Critical couplings of the tail 1/r³ − 1/r⁵ outside a hard core, from Birman–Schwinger traces

In the continuum in three dimensions, H = −∇² − g v(r) (ħ = 1, mass ½), with v(r) = 1/r³ − 1/r⁵ outside a hard core at r = 1, where the wavefunction vanishes. Bound states with ℓ = 0 appear at couplings g₁ < g₂ < …. Bound the first two from the sums Tₙ = Σⱼ gⱼ⁻ⁿ, then repeat for ℓ = 1 and for ℓ = 2.

Bounds are rounded outwards (lower ones down, upper ones up). Percentages come from the printed numbers.

At zero energy the decaying radial function is f/r, with f″ = −g v f and f(∞) = 1. It fits the core when the Jost function D(g) = f(1) vanishes. In f = Σ(−g)ⁿfₙ, with f₀ = 1, the step from v fₙ to fₙ₊₁ turns r^(−p) into r^(2−p)/((p − 2)(p − 1)). With D = Σ(−g)ⁿdₙ:

v f₀ = 1/r³ − 1/r⁵
f₁ = 1/(2r) − 1/(12r³)
d₁ = 1/2 − 1/12 = 5/12 ≈ 0.4166667
v f₁ = 1/(2r⁴) − 7/(12r⁶) + 1/(12r⁸)
f₂ = 1/(12r²) − 7/(240r⁴) + 1/(504r⁶)
d₂ = 1/12 − 7/240 + 1/504 = 283/5040 ≈ 0.05615079
v f₂ = 1/(12r⁵) − 9/(80r⁷) + 157/(5040r⁹) − 1/(504r¹¹)
f₃ = 1/(144r³) − 3/(800r⁵) + 157/(282240r⁷) − 1/(45360r⁹)
d₃ = 1/144 − 3/800 + 157/282240 − 1/45360 = 47357/12700800 ≈ 0.003728663
d₄ ≈ 0.0001472858, d₅ ≈ 3.856630×10⁻⁶, d₆ ≈ 7.184138×10⁻⁸

Decimals are shown rounded, and later steps use unrounded values. D is the determinant Π(1 − g/gⱼ) of a positive kernel, so T₁ = d₁, T₂ = d₁T₁ − 2d₂, and so on by Newton's identities:

T₂ = 25/144 − 283/2520 = 103/1680 ≈ 0.06130952
T₃ = 103/4032 − 283/12096 + 47357/4233600 = 2091/156800 ≈ 0.01333546
T₄ = 697/125440 − 29149/8467200 + 47357/30481920 − 6420061/10897286400 = 2795453/908107200 ≈ 0.003078329
T₅ ≈ 0.0007203572, T₆ ≈ 0.0001691675

Positivity means Tₙ^(−1/n) < g₁ < Tₙ₋₁/Tₙ. By Bonferroni's inequalities, the first zero of D cut off at order n is a lower bound for odd n and an upper one for even n. A validated node count gives 4.252568 < g₁ < 4.252569, and brackets give each printed bound's relative error, from the middle of that interval.

n | Tₙ^(−1/n) | Tₙ₋₁/Tₙ | zero at order n
1 | 2.40 (44%) | none | 2.40 (44%)
2 | 4.03 (5.2%) | 6.80 (60%) | none
3 | 4.216 (0.86%) | 4.60 (8.2%) | 3.95 (7.1%)
4 | 4.2454 (0.17%) | 4.333 (1.9%) | 4.305 (1.2%)
5 | 4.2509 (0.039%) | 4.274 (0.50%) | 4.2486 (0.093%)
6 | 4.25220 (0.0087%) | 4.2583 (0.13%) | 4.25281 (0.0057%)

Four traces also define a 2×2 Ritz problem, (T₁ − gT₂)(T₃ − gT₄) = (T₂ − gT₃)², or g² − 42.67879g + 164.9699 = 0. Its roots G₁ ≈ 4.29827 and G₂ ≈ 38.381 give g₁ ≤ 4.299, 1.7 times closer than T₃/T₄, and g₂ ≤ 38.4. Taking G₂⁻⁴ ≈ 4.61×10⁻⁷ out of T₄ raises that trace's bound from 4.24542 to g₁ ≥ 4.24558, which removes 2.2% of its error. Taking G₁⁻² ≈ 0.054127 out of T₂ gives g₂ ≥ 11.7, which is 22% below the node count's g₂ ≈ 15.033.

For ℓ = 1, the divisor is (p − 2)(p + 1):
v f₀ = 1/r³ − 1/r⁵
f₁ = 1/(4r) − 1/(18r³)
d₁ = 1/4 − 1/18 = 7/36 ≈ 0.1944444
v f₁ = 1/(4r⁴) − 11/(36r⁶) + 1/(18r⁸)
f₂ = 1/(40r²) − 11/(1008r⁴) + 1/(972r⁶)
d₂ = 1/40 − 11/1008 + 1/972 = 2057/136080 ≈ 0.01511611
v f₂ = 1/(40r⁵) − 181/(5040r⁷) + 325/(27216r⁹) − 1/(972r¹¹)
f₃ = 1/(720r³) − 181/(201600r⁵) + 65/(381024r⁷) − 1/(104976r⁹)
d₃ = 1/720 − 181/201600 + 65/381024 − 1/104976 = 670897/1028764800 ≈ 0.0006521384
d₄ ≈ 0.00001806518
T₂ = 49/1296 − 2057/68040 = 1031/136080 ≈ 0.007576426
T₃ = 1031/699840 − 2057/699840 + 670897/342921600 = 168157/342921600 ≈ 0.0004903657
T₄ ≈ 0.000095348892 − 0.000114526069 + 0.000126804683 − 0.000072260720 ≈ 0.00003536679
Then g² − 114.9891g + 1380.116 = 0, so 12.96 ≤ g₁ ≤ 13.62 and, from T₃, 21.9 ≤ g₂ ≤ 101.4.

For ℓ = 2, the divisor is (p − 2)(p + 3):
v f₀ = 1/r³ − 1/r⁵
f₁ = 1/(6r) − 1/(24r³)
d₁ = 1/6 − 1/24 = 1/8 = 0.125
v f₁ = 1/(6r⁴) − 5/(24r⁶) + 1/(24r⁸)
f₂ = 1/(84r²) − 5/(864r⁴) + 1/(1584r⁶)
d₂ = 1/84 − 5/864 + 1/1584 = 449/66528 ≈ 0.006749038
v f₂ = 1/(84r⁵) − 107/(6048r⁷) + 61/(9504r⁹) − 1/(1584r¹¹)
f₃ = 1/(2016r³) − 107/(302400r⁵) + 61/(798336r⁷) − 1/(199584r⁹)
d₃ = 1/2016 − 107/302400 + 61/798336 − 1/199584 = 203/950400 ≈ 0.0002135943
d₄ ≈ 4.520611×10⁻⁶
T₂ = 1/64 − 449/33264 = 283/133056 ≈ 0.002126924
T₃ = 283/1064448 − 449/532224 + 203/316800 = 559/8870400 ≈ 0.00006301858
T₄ = 559/70963200 − 127067/8851949568 + 203/7603200 − 478549/26464838400 ≈ 2.139470×10⁻⁶
Then g² − 230.3344g + 5790.415 = 0, so 26.14 ≤ g₁ ≤ 28.8 and, from T₃, 36.3 ≤ g₂ ≤ 202.

In these two cases node counts give g₁ ≈ 13.091 and 26.743, and g₂ ≈ 30.396 and 50.547, so g₂/g₁ goes from 3.54 to 2.32 and 1.89. Bargmann's 1/T₁ now falls short of g₁ by 61% and 70%, and T₂^(−1/2) by 12% and 19%. These intervals don't order the second ℓ = 0 level and the first ℓ = 2 level, which the node count puts at g ≈ 15.033 and 26.743.